Singlet or triplet? 6 electrons in 6 orbitals of lithium acetylide with its C2–C3 bond stretched to 2.85 Å

Lithium acetylide (C₂HLi, SMILES [Li]C#C, with its heavy atoms numbered from the left), with its C2–C3 bond stretched from 1.21 to 2.85 Å. It lies along z. Bond lengths in Å: Li–C2 1.84. We keep 6 electrons in 6 localized RHF/cc-pVDZ orbitals, and freeze the other 10. Filled in the mean field: 1 = σ(Li–C2), 2 = πx(Li–C2–C3), 3 = πy(Li–C2–C3). Empty: 4 = σ*(Li–C2), 5 = πx*(C2–C3), 6 = πy*(C2–C3).
H = Σ h_pq E_pq + ½ Σ (pq|rs) (E_pq E_rs − δ_qr E_ps), where E_pq = a†_p↑ a_q↑ + a†_p↓ a_q↓. It is defined by these rounded integrals, in millihartree, with h_pq = h_qp and (pq|rs) = (qp|rs) = (rs|pq). Any others are small, and are set to zero.
h11 = −2688, h22 = −1902, h33 = −1902, h44 = −1231, h55 = −1476, h66 = −1476, h14 = 294, h25 = −413, h36 = −413
(11|11) = 560, (11|22) = 404, (11|33) = 404, (11|44) = 290, (11|55) = 263, (11|66) = 263, (22|22) = 343, (22|33) = 316, (22|44) = 238, (22|55) = 290, (22|66) = 272, (33|33) = 343, (33|44) = 238, (33|55) = 272, (33|66) = 290, (44|44) = 220, (44|55) = 171, (44|66) = 171, (55|55) = 461, (55|66) = 420, (66|66) = 461
(12|12) = 71, (13|13) = 71, (14|14) = 35, (15|15) = 26, (16|16) = 26, (23|23) = 14, (24|24) = 15, (25|25) = 118, (26|26) = 8, (34|34) = 15, (35|35) = 8, (36|36) = 118, (45|45) = 4, (46|46) = 4, (56|56) = 21
(11|14) = −92, (11|25) = 140, (11|36) = 140, (22|14) = −52, (22|25) = 66, (22|36) = 57, (33|14) = −52, (33|25) = 57, (33|36) = 66, (44|14) = −18, (44|25) = 57, (44|36) = 57, (55|14) = −28, (55|25) = −89, (55|36) = −77, (66|14) = −28, (66|25) = −77, (66|36) = −89
(12|15) = 43, (12|24) = −3, (12|45) = −8, (13|16) = 43, (13|34) = −3, (13|46) = −8, (14|25) = −30, (14|36) = −30, (15|24) = −4, (15|45) = −6, (16|34) = −4, (16|46) = −6, (23|26) = 5, (23|35) = 5, (23|56) = 9, (24|45) = 6, (25|36) = 101, (26|35) = 8, (26|56) = −6, (34|46) = 6, (35|56) = −6

Is the singlet or the triplet lower? Prove the answer, and then bound their gap from both sides. The answer is for this Hamiltonian, not the real molecule. The exact low levels and their states were computed first, by diagonalization. No proof relies on them, but they were used to pose the problem, and help to choose where to start, which bounds to try or keep and when to stop. A ket such as |22u0d0⟩ is the normalized, spin-adapted configuration with those occupations n1, n2, …, where u and d are single electrons that raise and lower the running spin by ½ (Condon–Shortley phases, creators in orbital order). Numbers are shown rounded, so 0.00 need not be exactly zero, and bounds are rounded outwards. Any number whose inputs aren't all shown comes from unrounded values, and a list of the lowest or largest may stop within a tie.

Setting up
¹E₁ ≤ ¹E₂ ≤ … are the levels of H on the 175 singlet configurations of 6 electrons.
Measure energies from ⟨222000|H|222000⟩ = 2h11 + 2h22 + 2h33 + (11|11) + (22|22) + (33|33) + 4(11|22) + 4(11|33) + 4(22|33) − 2(12|12) − 2(13|13) − 2(23|23) = −2·2688 − 2·1902 − 2·1902 + 560 + 343 + 343 + 4·404 + 4·404 + 4·316 − 2·71 − 2·71 − 2·14 = −7554. The mean field of |222000⟩, F_pq = h_pq + Σ_r n_r [(pq|rr) − ½(pr|rq)], has F11 = −654, F22 = −204, F33 = −204, F44 = 236, F55 = 22 and F66 = 22, with the rest at most 1 in size.
The lowest diagonal energies:
  ⟨22u0d0|H|22u0d0⟩ = F55 − F33 − (33|55) + 2(35|35) = 22 + 204 − 272 + 2·8 = −30 (πy → πx*)
  ⟨2u200d|H|2u200d⟩ = F66 − F22 − (22|66) + 2(26|26) = 22 + 204 − 272 + 2·8 = −30 (πx → πy*)
  |222000⟩ at 0
³E₁ ≤ ³E₂ ≤ … are the levels of H on the 189 triplet configurations of 6 electrons.
The lowest diagonal energies:
  ⟨22u00u|H|22u00u⟩ = F66 − F33 − (33|66) = 22 + 204 − 290 = −64 (πy → πy*)
  ⟨2u20u0|H|2u20u0⟩ = F55 − F22 − (22|55) = 22 + 204 − 290 = −64 (πx → πx*)
  |22u0u0⟩ at −46, |2u200u⟩ at −46, |2uudu0⟩ at 166

Second-order estimates
A configuration with coupling r that lies Δ higher should lower a state by the gain √(Δ²/4 + r²) − Δ/2 ≈ r²/Δ. Summed gains steer the work but prove nothing:
  ¹E₁ from |222000⟩: 0 − 56 for |2uu0dd⟩ (r = −161, Δ = 407) − 44 for |2ud0ud⟩ (r = −109, Δ = 225) − 38 for |220002⟩ (r = 118, Δ = 332) − 49 for the rest = −187
  ³E₁ from |22u00u⟩: −64 − 64.4 for |2uu0du⟩ (r = 156.77, Δ = 317) − 32 for |2ud0uu⟩ (r = 95, Δ = 247) − 19.4 for |20u02u⟩ (r = 118, Δ = 697) − 16 for the rest = −196

So try to prove ³E₁ − ¹E₁ < 0, which takes an upper bound on ³E₁ and a lower bound on ¹E₁.

A trial state for ³E₁
Let ψ be the normalized lowest state in a trial space of selected configurations, with the mean μ (an upper bound), the residual r = (H − μ)ψ and the variance σ² = |r|². Select |22u00u⟩. Then μ = −64.0 and σ² = 54400. Each addition cancels its share of σ², but brings new residuals.
Candidates to add:
  |2u20u0⟩: r = −9, Δ = 0, gain 9, share 0.1%
  |2uu0du⟩ (πx → πx*): r = 156.8, Δ = 317, gain 64, share 45%
  |2ud0uu⟩: r = 94.8, Δ = 247, gain 32, share 16.5%
  |20u02u⟩ (πx² → πx*²): r = 118, Δ = 697, gain 19, share 26%
This step's goal is to bring the upper bound on ³E₁ below −192.8. Steps of up to five configurations, from a longer list, were tried, but the best of each size falls short of that, so settle for a smaller one. Add |2uu0du⟩, |2ud0uu⟩ and |20u02u⟩, the best three of these for μ. Then μ = −146.9 and σ² = 2480.

To second order, ³E₁ ≈ −149. So try instead to prove ³E₁ − ¹E₁ > 0, which takes a lower bound on ³E₁ and an upper bound on ¹E₁.

A trial state for ¹E₁
Select |222000⟩. Then μ = 0.0 and σ² = 75200.
Candidates to add:
  |220002⟩ (πy² → πy*²): r = 118, Δ = 332, gain 38, share 19%
  |2uu0dd⟩: r = −161, Δ = 407, gain 56, share 34.5%
  |2ud0ud⟩: r = −109, Δ = 225, gain 44, share 16%
  |202020⟩ (πx² → πx*²): r = 118, Δ = 332, gain 38, share 19%
  |u2ud0d⟩: r = 45, Δ = 826, gain 2.4, share 3%
  |uu2dd0⟩: r = 45, Δ = 826, gain 2.4, share 3%
This step's goal is to bring the upper bound on ¹E₁ below −173.7. Steps of up to six configurations were tried, but the best of each size falls short of that, so settle for a smaller one. Add all but |u2ud0d⟩ and |uu2dd0⟩, the best four of these for μ. Then μ = −84.88 and σ² = 62200.
Candidates to add:
  |22u00d⟩: r = 0.19·221 + 0.11·152 + 0.16·103 − 0.94·1.4 = 74, Δ = 257, gain 20, share 9%
  |2u20d0⟩: r = 0.19·221 + 0.11·152 + 0.16·103 − 0.94·1.4 = 74, Δ = 257, gain 20, share 9%
  |2u00d2⟩ (πx πy² → πx* πy*²): r = 0.19·365 + 0.11·355 + 0.16·190 = 139, Δ = 954, gain 20, share 31%
  |20u02d⟩: r = 0.19·365 + 0.11·355 + 0.16·190 = 139, Δ = 954, gain 20, share 31%
  |200022⟩ (πx² πy² → πx*² πy*²): r = −0.19·118 − 0.19·118 − 0.11·161 − 0.16·109 = −80, Δ = 1479, gain 4.3, share 10%
  |u2du0d⟩: r = 0.944·34 − 0.113·26 − 0.19·14 − 0.16·7 = 25.4, Δ = 867, gain 0.74, share 1%
This step's goal is to bring the upper bound on ¹E₁ below −165.4. Steps of up to six configurations were tried, but the best of each size falls short of that, so settle for a smaller one. Add all but |2u20d0⟩ and |u2du0d⟩, the best four of these for μ. Then μ = −154.86 and σ² = 3510. Choosing by gain gives μ = −151.8, σ² = 7030. Onsager's argument and a polynomial in the occupations were tried for a direct bound on ³E₁, without success.

Looking for a gap above ³E₁
The exact ³E₂ is within 20 of ³E₁, too close for a useful gap. Onsager's argument and a short sum of squares were tried, for ³E₂, ³E₃, ³E₄ or ³E₅, but gave no useful gap above the exact levels. So give up on Temple's bound for ³E₁.

A lower bound on ³E₁
The bootstrap bounds an operator from below by writing it, at fixed electron number and spin, as a constant plus spin-summed squares |O|² = O†O of combinations of aa, a†a† or a†a (the P, Q and G conditions). Its certificates are checked exactly but not printed. The bootstrap of H itself, which was solved earlier, gives ³E₁ ≥ −165. Below, P†_pq creates a normalized singlet pair. In |22u00u⟩ the squares add up to 101, with 77 from densities, 1 from spin densities, 11 from hole pairs and the rest from electron pairs. That includes 72 from 88|(n6 − 1) + n5 − 0.9E_36 − 0.9E_25 − 0.6E_52 + 0.4 + …|² and 5.3 from 129|P†_11 + 0.6P†_22 + 0.4P†_25 + 0.2P†_55 + 0.2P†_33 + …|².

A lower bound on ¹E₁
The bootstrap of H itself gives ¹E₁ ≥ −170. In |222000⟩ the squares add up to 170, with 143 from densities, 13 from spin densities, 6 from hole pairs and the rest from electron pairs. That includes 142 from 68|n5 + n6 − E_25 − E_36 − 0.7E_52 − 0.6 + …|².

Result
³E₁ lies in [−165, −146.9] and ¹E₁ lies in [−170, −154.8]. So the difference, ³E₁ − ¹E₁, is between −165 + 154.8 = −10.2 and −146.9 + 170 = 23.1, or in [−0.3, 0.7] eV. Diagonalization gives ³E₁ − ¹E₁ = 7.0 (computed). The bounds leave the question open.